Ground state of a quantum tree with two Dirichlet ends

The wires are AB, BD, CE, EG, GH, CO of length 1; BC, EF, GO of length 2. On each, the Hamiltonian is −d²/dx². At an end marked O, ψ = 0. At the vertices A to H, ψ is continuous and its outgoing slopes add up to zero. Bound the lowest level λ₁.

Bounds are rounded outwards (lower ones down, upper ones up), and the tabulated energies are rounded up. Gaps come from the printed bounds.

The total length is 12, and cutting AB, BC, BD, EF or GH would isolate a part from O, so rearrangement onto an interval with one free end gives λ₁ ≥ π²/576 ≥ 0.0171.

The torsion function w solves −w″ = 1. Its vertex values, named after the vertices, obey Σ(own − neighbour's)/ℓ = Σℓ/2, summed over a vertex's wires, of lengths ℓ:

2A − 2B = 1
−2A + 5B − C − 2D = 4
−B + 5C − 2E = 4
−2B + 2D = 1
−2C + 5E − F − 2G = 4
−E + F = 2
−2E + 5G − 2H = 4
−2G + 2H = 1

So (A, B, C, D, E, F, G, H) = (133, 128, 68, 133, 86, 106, 74, 79)/10.

wire | ℓ | w, with x from the first end | maximum | ∫w | ∫w²
AB | 1 | 133/10 − x²/2 | 133/10 at A | 197/15 | 172.51
BC | 2 | 64/5 − 2x − x²/2 | 64/5 at B | 304/15 | 211.41
BD | 1 | 64/5 + x − x²/2 | 133/10 at D | 197/15 | 172.51
CE | 1 | 34/5 + 23x/10 − x²/2 | 43/5 at E | 467/60 | 60.85
EF | 2 | 43/5 + 2x − x²/2 | 53/5 at F | 298/15 | 198.05
EG | 1 | 43/5 − 7x/10 − x²/2 | 43/5 at E | 97/12 | 65.46
GH | 1 | 37/5 + x − x²/2 | 79/10 at H | 116/15 | 59.83
CO | 1 | 34/5 − 63x/10 − x²/2 | 34/5 at C | 209/60 | 15.99
GO | 2 | 37/5 − 27x/10 − x²/2 | 37/5 at G | 121/15 | 41.71

For a positive function, the least value of −w″/w is a lower bound (Barta), so λ₁ ≥ 1/max w ≥ 0.07518. As a trial state, w gives λ₁ ≤ ∫w/∫w² ≈ 101.6/998.3, at most 0.1018.

A bound on λ₂ comes from the trace of the Green function. Between vertices it is the inverse R of the conductance matrix, and 5R has the lower triangle

A: 19
B: 14 14
C: 4 4 4
D: 14 14 4 19
E: 3 3 3 3 6
F: 3 3 3 3 6 16
G: 2 2 2 2 4 4 6
H: 2 2 2 2 4 4 6 11

Setting ψ = 0 at all vertices lowers no level, and reduces Σ1/λₙ by T = Σℓ(Rᵤᵤ + Rᵤᵥ + Rᵥᵥ)/3 = (47 + 44 + 47 + 13 + 56 + 16 + 23 + 4 + 12)/15 = 262/15. It leaves the lowest levels π²/4 and π²/4. So 1/λ₁ ≤ T + 4/π², or λ₁ ≥ 0.05595, and 1/λ₂ ≤ T + 8/π² − 1/0.1018, or λ₂ ≥ 0.118.

With more digits, the energy of w is 101.55/998.32 ≈ 0.10172, and its variance is 12/998.32 − 0.10172² ≈ 0.001673. Temple's bound is 0.10172 − 0.001673/(0.118 − 0.10172), which leaves nothing. Each further step solves −v″ = w and replaces w by v. The table gives its energy and variance, and Temple's bound both with λ₂ ≥ 0.118 and with λ₂ ≥ 0.214, which an exact count of levels proves.

step | upper | variance | lower, with 0.118 | with 0.214 | smaller gap/upper | time so far
1 | 0.1018 | 0.001673 | no bound | 0.0868 | 15% | <1 ms
2 | 0.09848 | 8.61×10⁻⁵ | 0.09406 | 0.09773 | 0.76% | 1 ms
3 | 0.09793 | 1.67×10⁻⁵ | 0.09709 | 0.09778 | 0.15% | 3 ms
4 | 0.0978165 | 3.443×10⁻⁶ | 0.097645 | 0.097786 | 0.031% | 4 ms